A wire network of seven cells at flux 2/5 per square

· 1 · ·
2 1 3 ·
4 5 6 7

Equal digits mark the unit squares of one cell, and thin wires follow the cells' outlines. With f = 2/5 flux quanta per square, bound the lowest eigenvalue λ of (−i d/ds − a)², where a is the vector potential along a wire and junctions are Kirchhoff. In a superconductor, λ sets the Little–Parks shift of Tc.

Bounds are rounded outwards (lower ones down, upper ones up). Percentages come from the printed bounds.

From the picture's lower left corner, the junctions are at A(1, 2), B(2, 2), C(0, 1), D(1, 1), E(2, 1), F(3, 1), G(1, 0), H(2, 0), I(3, 0). A ring of length P whose flux is δ from an integer costs at least (2πδ/P)². Share out each wire's kinetic energy among rings:

cells enclosed | wires | P | flux | level | share | share×level ≥
2 | AC AD CD | 4 | 2/5 | π²/25 | 1/4 | 0.0986
3 | BE BF EF | 4 | 2/5 | π²/25 | 1/4 | 0.0986
4 | CD CG DG | 4 | 2/5 | π²/25 | 1/4 | 0.0986
5 | DE DG EH GH | 4 | 2/5 | π²/25 | 1/4 | 0.0986
6 | EF EH FI HI | 4 | 2/5 | π²/25 | 1/4 | 0.0986
7 | FI FI′ | 4 | 2/5 | π²/25 | 1/4 | 0.0986
1, 2, 3 | AB AC BF CD DE EF | 10 | 8/5 | 4π²/625 | 1/4 | 0.0157
1, 2, 4 | AB AC BE CG DE DG | 10 | 8/5 | 4π²/625 | 1/4 | 0.0157
1, 3, 6 | AB AD BF DE EH FI HI | 10 | 8/5 | 4π²/625 | 1/4 | 0.0157
1, 4, 5 | AB AD BE CD CG EH GH | 10 | 8/5 | 4π²/625 | 1/4 | 0.0157

No wire's shares may exceed 1 in all, and each wire collects share×level from every ring through it. The phase θ is for later.

wire | cells beside it | ℓ | θ = 2πf∫x dy | share used | cost per probability
AB | 1 | 3 | −4π/5 | 1 | 0.0157 + 0.0157 + 0.0157 + 0.0157 = 0.0628
AC | 2 | 2 | 0 | 3/4 | 0.0986 + 0.0157 + 0.0157 = 0.1300
AD | 1, 2 | 1 | −4π/5 | 3/4 | 0.0986 + 0.0157 + 0.0157 = 0.1300
BE | 1, 3 | 1 | −8π/5 | 3/4 | 0.0986 + 0.0157 + 0.0157 = 0.1300
BF | 3 | 2 | −12π/5 | 3/4 | 0.0986 + 0.0157 + 0.0157 = 0.1300
CD | 2, 4 | 1 | 0 | 1 | 0.0986 + 0.0986 + 0.0157 + 0.0157 = 0.2286
CG | 4 | 2 | 0 | 3/4 | 0.0986 + 0.0157 + 0.0157 = 0.1300
DE | 1, 5 | 1 | 0 | 1 | 0.0986 + 0.0157 + 0.0157 + 0.0157 = 0.1457
DG | 4, 5 | 1 | −4π/5 | 3/4 | 0.0986 + 0.0986 + 0.0157 = 0.2129
EF | 3, 6 | 1 | 0 | 3/4 | 0.0986 + 0.0986 + 0.0157 = 0.2129
EH | 5, 6 | 1 | −8π/5 | 1 | 0.0986 + 0.0986 + 0.0157 + 0.0157 = 0.2286
FI | 6, 7 | 1 | −12π/5 | 3/4 | 0.0986 + 0.0986 + 0.0157 = 0.2129
FI′ | 7 | 3 | −16π/5 | 1/4 | 0.0986
GH | 5 | 1 | 0 | 1/2 | 0.0986 + 0.0157 = 0.1143
HI | 6 | 1 | 0 | 1/2 | 0.0986 + 0.0157 = 0.1143

The cheapest wire bounds the whole, so λ ≥ 0.0628, set by AB. From above, London's trial state has constant modulus. If its phase winds (1, 0, 0, 1, 0, 1, 0) times around the cells, its loop currents 2πj obey Kirchhoff's equations, with lengths as resistances and winding − flux as the source:

6j₁ − j₂ − j₃ − j₅ = 1 − 4/5
−j₁ + 4j₂ − j₄ = −2/5
−j₁ + 4j₃ − j₆ = −2/5
−j₂ + 4j₄ − j₅ = 1 − 2/5
−j₁ − j₄ + 4j₅ − j₆ = −2/5
−j₃ − j₅ + 4j₆ − j₇ = 1 − 2/5
−j₆ + 4j₇ = −2/5

Thus j ≈ (0.002280, −0.068955, −0.073921, 0.121900, −0.043446, 0.102035, −0.074491), and Σj×(right side) ≈ 0.23914. Times 4π², over the total length 22, this gives λ ≤ 0.4292. The windings (1, 1, 0, 0, 0, 1, 0) give the next-lowest value, 0.4892.

Solving on each wire gives an exact count. The levels below k² number Σ⌊kℓ/π⌋ plus the negative pivots of the Hermitian matrix with diagonal Σ cot kℓ and off-diagonals −Σexp(iθ)/sin kℓ.

Here every kℓ is below π, so only the pivots count.

k | pivots, A to I | count
0.536 | 2.19, 1.73, 2.03, 3.82, 2.48, 2.21, 2.39, 1.47, 0.014 | 0
0.5361 | 2.19, 1.73, 2.02, 3.82, 2.48, 2.20, 2.39, 1.46, −0.0095 | 1

The count gives 0.28729 ≤ λ ≤ 0.28741. The rings reach 22% of that upper bound, and London's exceeds it by 49%.

The three methods at this and other fields:

flux f | rings' bound, best shares | λ | London's bound | windings
1/16 | 0.0194 | 0.0333 to 0.0334 | 0.0338 | (0, 0, 0, 0, 0, 0, 0)
1/8 | 0.0686 | 0.126 to 0.127 | 0.135 | (0, 0, 0, 0, 0, 0, 0)
3/16 | 0.103 | 0.206 to 0.207 | 0.224 | (1, 0, 0, 0, 0, 0, 0)
1/4 | 0.148 | 0.263 to 0.264 | 0.316 | (1, 0, 0, 0, 0, 0, 0)
3/8 | 0.0986 | 0.285 to 0.286 | 0.432 | (1, 0, 0, 1, 0, 1, 0)
2/5 | 0.0631 | 0.28729 to 0.28741 | 0.430 | (1, 0, 0, 1, 0, 1, 0)
1/2 | 0.154 | 0.311 to 0.312 | 0.528 | (1, 0, 0, 1, 0, 1, 0)